Casimir inequalities for the spin-½ Heisenberg AB₃ chain

Each cell n ∈ ℤ has spins aₙ, bₙ, cₙ and dₙ of length ½ (ħ = 1), and

H = Σₙ [aₙ·bₙ + aₙ·cₙ + aₙ·dₙ + bₙ·aₙ₊₁ + cₙ·aₙ₊₁ + dₙ·aₙ₊₁].

Bound the ground-state energy per cell, e, in exact rationals by adding angular momenta.

Bounds and percentage ranges are rounded outwards (lower ends down, upper ends up). The gap and percentages come from the printed bounds.

Averaged over n, let x = ⟨aₙ·bₙ + aₙ·cₙ + aₙ·dₙ + bₙ·aₙ₊₁ + cₙ·aₙ₊₁ + dₙ·aₙ₊₁⟩/6, so that e = 6x. A block here is two groups of spins, with one coupling inside each and one between them. The pairs in a group of total length A add up to [A(A + 1) − Σs(s + 1)]/2, and groups of lengths A ≥ B have a scalar product in [−B(A + 1), AB]. A block's lowest level, averaged over its images under the lattice's symmetries, is a linear inequality on the means, and a linear program combines these.

Single bonds give x ≥ −3/4, so e ≥ −9/2 = −4.5.

Blocks of three spins:
- a₁·(b₁ + c₁) ≥ −½×(1 + 1), so x ≥ −1/2 (the last optimum had −3/4).
Then e = 6x ≥ −3. An optimal point is x = −1/2.

Blocks of four spins:
- a₁·(b₁ + c₁ + d₁) ≥ −½×(3/2 + 1), so x ≥ −5/12 (was −1/2).
Then e = 6x ≥ −5/2 = −2.5. An optimal point is x = −5/12.

Blocks of five spins:
- a₂·(b₁ + c₁ + d₁ + b₂) ≥ −½×(2 + 1), so x ≥ −3/8 (was −5/12).
Then e = 6x ≥ −9/4 = −2.25. An optimal point is x = −3/8.

Blocks of six spins:
- a₂·(b₁ + c₁ + d₁ + b₂ + c₂) ≥ −½×(5/2 + 1), so x ≥ −7/20 (was −3/8).
Then e = 6x ≥ −21/10 = −2.1. An optimal point is x = −7/20.

All two-group blocks of up to six among seven consecutive spins (ordered a₁, b₁, c₁, d₁, a₂, …), with 7 unknowns, stay at −21/10.

From above, take products of blocks in which two groups at full length are coupled to their least total spin. The projection theorem gives the moments, and a bond between blocks has their product. Periods of 1 and 2 cells were searched.
- Single spins, repeated every cell: point a₁ up and b₁, c₁, d₁ down. Then x = −1/4, so e ≤ −3/2 = −1.5.
- Pairs: nothing lower was found.
- Up to five spins, repeated every two cells: couple d₁ + b₂ + c₂ + d₂ (spin 2) with a₂ to total spin 3/2, pointing down, so that, for example, ⟨d₁·a₂⟩ = −3/8, ⟨dᶻ₁⟩ = −9/20 and ⟨aᶻ₂⟩ = 3/10; point a₁ up and b₁, c₁ down. Then x = (−2×1/4 − 4×3/8 − 4×9/40 − 2×3/20)/12 = −4/15, so e ≤ −8/5 = −1.6.

Numerically, locally translation-invariant density matrices on 11 spins certify e ≥ −1.979 (0.8 s for the best cluster tried), and a matrix-product state of bond dimension 32 certifies e ≤ −1.967 (0.9 s). The gap between the rational bounds −21/10 and −8/5 is 0.500, about 25% of |e| ≈ 1.967. By the numerical bounds, the rational lower bound's own error is 24 to 27% of that gap.

The matrix-product state has x = −0.328 (uncertified).